Bound states of a waveguide dead end with one lead

· A · · · ·
B C D · · ·
· · E F G H
· · I · J ·
K L M · · ·
· · ↓ · · ·

The lettered columns are 5, 3, 4, 4, 4 and 3 wide, and the rows, from the top, 3, 4, 5, 5 and 5 high. The arrow continues its row or column to infinity. With hard walls, bound the eigenvalues λₙ of −∇² below the continuum.

Bounds are rounded outwards (lower ones down, upper ones up). Gaps and binding energies come from the printed numbers.

The lead is 4 wide, so the continuum's edge is π²/16 = 0.6168503. Hersch's method gives each shared border its own number p, and adds p∫ψ² over that border to the energy on one side and −p∫ψ² on the other, which changes nothing in total. Each piece then separates into intervals with these Robin coefficients at their ends (∞ at walls), and λ₁ is at least the lowest piece's level. The table gives each interval's two coefficients and its ground state, with rounded constants and coordinates measured within the piece, and adds up the exact levels, each rounded down.

piece | x ends: ground state | y ends: ground state | level ≥
A | (∞, ∞): sin(πx/3) | (−0.88, ∞): sinh(0.871(3−y)) | 1.096 − 0.758 = 0.338
B | (∞, −0.54): sinh(0.535x) | (∞, ∞): sin(πy/4) | −0.287 + 0.616 = 0.329
C | (0.54, −0.31): sinh(0.273x + 0.56) | (∞, 0.88): sin(0.630y) | −0.075 + 0.396 = 0.321
D | (0.31, ∞): sin(0.526(4−x)) | (−0.18, ∞): sin(0.223(4−y)) | 0.276 + 0.049 = 0.325
E | (∞, 0.16): sin(0.474x) | (0.53, 0.18): sin(0.312y + 0.53) | 0.224 + 0.097 = 0.321
F | (−0.16, −0.09): cosh(0.264(4−x) − 0.35) | (∞, ∞): sin(πy/5) | −0.070 + 0.394 = 0.324
G | (0.09, 0.4): cos(0.303x − 0.29) | (0.54, ∞): sin(0.482(5−y)) | 0.091 + 0.232 = 0.323
H | (−0.4, ∞): sinh(0.263(3−x)) | (∞, ∞): sin(πy/5) | −0.070 + 0.394 = 0.324
I | (∞, ∞): sin(πx/4) | (−0.02, −0.53): cosh(0.535y − 0.037) | 0.616 − 0.287 = 0.329
J | (∞, ∞): sin(πx/4) | (∞, −0.54): sinh(0.535y) | 0.616 − 0.287 = 0.329
K | (∞, −0.3): sinh(0.258x) | (∞, ∞): sin(πy/5) | −0.067 + 0.394 = 0.327
L | (0.3, −0.27): sinh(0.263x + 1.4) | (∞, ∞): sin(πy/5) | −0.070 + 0.394 = 0.324
M | (0.27, ∞): sin(0.514(4−x)) | (0.54, 0.02): sin(0.245y + 0.43) | 0.263 + 0.060 = 0.323

The lead at M, with p = −0.54, has π²/16 − 0.54² ≥ 0.325. So λ₁ ≥ 0.321.

Cutting off a lead 1.5 widths down with a Robin wall of coefficient κ leaves a tail that costs at least its threshold minus κ². So λₙ is at least the smaller of that and the cut region's n-th level, which finite elements bound by Lehmann–Goerisch. The same functions, with tails that decay at the rate κ, give upper bounds. Binding is the edge minus the upper bound.

n | κ | lower | upper | binding/edge | gap/binding
1 | 0.5049 | 0.361844 | 0.361860 | 41.3% | 0.0063%
2 | 0.4677 | 0.397960 | 0.397983 | 35.5% | 0.011%
3 | 0.4273 | 0.434200 | 0.434208 | 29.6% | 0.0044%
4 | 0.2458 | 0.556364 | 0.556378 | 9.80% | 0.023%
5 | 0.2108 | 0.572394 | 0.572398 | 7.21% | 0.0090%

Neumann cuts at the arrows' tails leave level 6 at or above 0.6839, so exactly five levels lie below the edge. The maps give the trial probabilities in percent (uncertified), with the sign of ψ, or ± where both signs matter.

n = 1, with under 1% in the lead:
 · <1  ·  ·  ·  ·
<1 <1  2  ·  ·  ·
 ·  · 19 31 39  4
 ·  ·  1  ·  4  ·
<1 <1 <1  ·  ·  ·

n = 2, with 3% in the lead:
  ·  <1   ·   ·   ·   ·
 <1  <1  <1   ·   ·   ·
  ·   ·  <1  <1  <1  <1
  ·   ·  +4   ·  <1   ·
+11 +34 +48   ·   ·   ·

n = 3, with under 1% in the lead:
  ·  <1   ·   ·   ·   ·
 <1  +2  +8   ·   ·   ·
  ·   · +38 ±10 −29  −6
  ·   ·  +3   ·  −4   ·
 <1  <1  <1   ·   ·   ·

n = 4, with under 1% in the lead:
  ·  +2   ·   ·   ·   ·
+11 +41 +27   ·   ·   ·
  ·   ·  ±6  −6  +2  +1
  ·   ·  −2   ·  <1   ·
 +1  +1  <1   ·   ·   ·

n = 5, with 7% in the lead:
  ·  <1   ·   ·   ·   ·
 <1  −1  <1   ·   ·   ·
  ·   ·  <1  +1  <1  <1
  ·   ·  −4   ·  <1   ·
+54 +13 −20   ·   ·   ·